Pairing of 30 active electrons in levels of a periodic 6×6 tight-binding lattice: quasi-spin bounds

Above three frozen levels, the model keeps five levels at ε = 0, 1, 2, 3, 4 (in model units), with room for 4, 10, 4, 4, 4 time-reversed pairs. Of the 30 electrons, one in level 2 and one in level 3 stay unpaired (seniority 2), and their fixed energy 3 is left out. With p_j pairs in level j, and S₊ = Σ S_j₊ creating a pair in any state,
H = 2 p₂ + 4 p₃ + 6 p₄ + 8 p₅ − G S₊S₋, G = 0.08.
Bound the lowest energy E in this sector.

Bounds are rounded outwards (lower ones down, upper ones up), and the terms that go into them to the safe side. Gaps come from the printed numbers, unless stated otherwise.

Blocking leaves Ω = 4, 9, 3, 4, 4 places for 14 pairs. The levels are quasi-spins 2, 9/2, 3/2, 2, 2, with S_j₊S_j₋ = p_j(Ω_j − p_j + 1). The Fermi sea p = (4, 9, 1, 0, 0) gives E ≤ 22 − 0.08·(4·1 + 9·1 + 1·3) = 20.72. The total quasi-spin is ≤ 12, so its Casimir gives S₊S₋ ≤ 14·11 = 154 and E ≥ 22 − 0.08·154 = 9.68. The state φ that attains 154 fills each level to 7/12, and has energy (7/12)·86 − 12.32 ≤ 37.847.

Schur complement. The state φ draws 14 of 24 places without replacement, so its energy variance is (14·10/23)·[484/24 − (86/24)²] ≤ 44.5955. Orthogonal to φ the quasi-spin is ≤ 11, so S₊S₋ ≤ 13·10 and H ≥ 22 − 0.08·130 = 11.6. With φ's energy rounded down, the lower root of (37.8466 − E)(11.6 − E) = 44.5955 gives E ≥ 9.998.

Barta. No off-diagonal element of H is positive, so E is at least the least local energy Hψ/ψ of any ψ > 0. With the amplitude Π x_j^p_j on each placement of the 14 pairs, Hψ/ψ = Σ 2ε_j p_j − G[14 + (Σ p_j/x_j)(Σ (Ω_j − p_j) x_j)]. For x = 1, 0.7274, 0.2424, 0.1234, 0.1234, the five lowest of the 430 fillings p and the highest are
(3, 0, 3, 4, 4): 68 − 0.08·(14 + 80.2061·7.5466) ≥ 18.457
(0, 3, 3, 4, 4): 74 − 0.08·(14 + 81.3304·8.3644) ≥ 18.457
(4, 9, 1, 0, 0): 22 − 0.08·(14 + 20.4983·1.472) ≥ 18.466
(2, 1, 3, 4, 4): 70 − 0.08·(14 + 80.5809·7.8192) ≥ 18.473
(1, 2, 3, 4, 4): 72 − 0.08·(14 + 80.9556·8.0918) ≥ 18.473
(1, 9, 0, 0, 4): 50 − 0.08·(14 + 45.7878·4.2208) ≥ 33.419
So E ≥ 18.457.

Two-level pieces. Write H as a sum of four pieces, each with one step of the spectrum and a share of G, so that E is at least the sum of their minima. With q pairs above level k, a piece is tridiagonal in q, for two quasi-spins that Perron–Frobenius makes maximal.
k | piece | quasi-spins | q | lowest ≥
1 | 2 q − 0.00008 S₊S₋ | 2, 10 | 10 to 14 | 19.9908
2 | 2 q − 0.04728 S₊S₋ | 13/2, 11/2 | 1 to 11 | 0.2811
3 | 2 q − 0.03256 S₊S₋ | 8, 4 | 0 to 8 | −1.6208
4 | 2 q − 0.00008 S₊S₋ | 10, 2 | 0 to 4 | −0.0079
Piece 1 has diagonal (19.99088, 21.99072, 23.99088, 25.99136, 27.99216) and off-diagonal −0.00008·(√440, √648, √624, √392). Shifted by −19.9908, its pivots are 8.00×10⁻⁵, 1.96, 4.00, 6.00, 8.0 > 0.
Piece 4 has diagonal (−0.00784, 1.99136, 3.99088, 5.99072, 7.99088) and off-diagonal −0.00008·(√392, √624, √648, √440). Shifted by 0.0079, its pivots are 6.00×10⁻⁵, 1.96, 4.00, 6.00, 8.0 > 0.
Summing all four, E ≥ 18.643.

Pair vibrations (RPA). Close the lowest three levels, with 16 pairs and energy 30. Let b = S_j₋/√Ω_j above and S_j₊/√Ω_j below. Then b†b is at most the number of excitations and [b, b†] ≤ 1, so Bogoliubov's sum of squares for true bosons, if stable, still bounds H from below. The modes solve
4/z + 9/(z − 2) + 3/(z − 4) + 4/(6 − z) + 4/(8 − z) = 1/0.08.
At z = 4.7626 the left side is at most 0.83988 + 3.25781 + 3.93392 + 3.23259 + 1.23556 < 1/0.08, so this chemical potential is stable, and the roots below that are ≤ 0.2329, 2.7816 and 4.7626. Their shifts from the closed levels give the zero-point energy, and the two missing pairs count at the chemical potential, so E ≥ 30 − 2·4.7626 − (0.2329 − 0) − (2.7816 − 2) − (4.7626 − 4) ≥ 18.697.

The projected BCS state (S₁₊ + 0.54 S₂₊ + 0.1 S₃₊ + 0.026 S₄₊ + 0.015 S₅₊)¹⁴|blocked⟩/14! has a squared norm of about 7.51×10⁻⁷, the t¹⁴ coefficient of (1 + t)⁴ (1 + 0.2916 t)⁹ (1 + 0.01 t)³ (1 + 0.000676 t)⁴ (1 + 0.000225 t)⁴. It has ⟨p⟩ ≈ 3.96, 8.70, 1.17, 0.130, 0.0438 and, from unrounded values, Σ 2ε_j⟨p_j⟩ ≤ 23.2052 and ⟨S₊S₋⟩ ≥ 38.39341, so E ≤ 23.2052 − 0.08·38.39341 ≤ 20.1338. Barta's least and greatest local energies Hψ/ψ for a converged ψ > 0 (430 components, 30 ms) give 20.0786 ≤ E ≤ 20.0787, with ⟨p⟩ ≈ 3.96, 8.70, 1.18, 0.125, 0.0426. That upper bound is a gain of 0.6413 on the sea, of which this projected state misses 8.6%.

The column G = 0.08 gives the gap from each lower bound above to 20.0787, as a share of that gain. The other two use their own gains, and retuned, unrounded bounds.
method | G = 0.02 | G = 0.08 | G = 0.32 | time
Casimir | 11808% | 1622% | 103% | <1 ms
Schur | 16324% | 1572% | 77% | <1 ms
Barta | 712% | 253% | 12% | 80 ms
two-level pieces | 874% | 224% | 13% | 0.1 s
bosons | 27% | 215% | 61% | 90 ms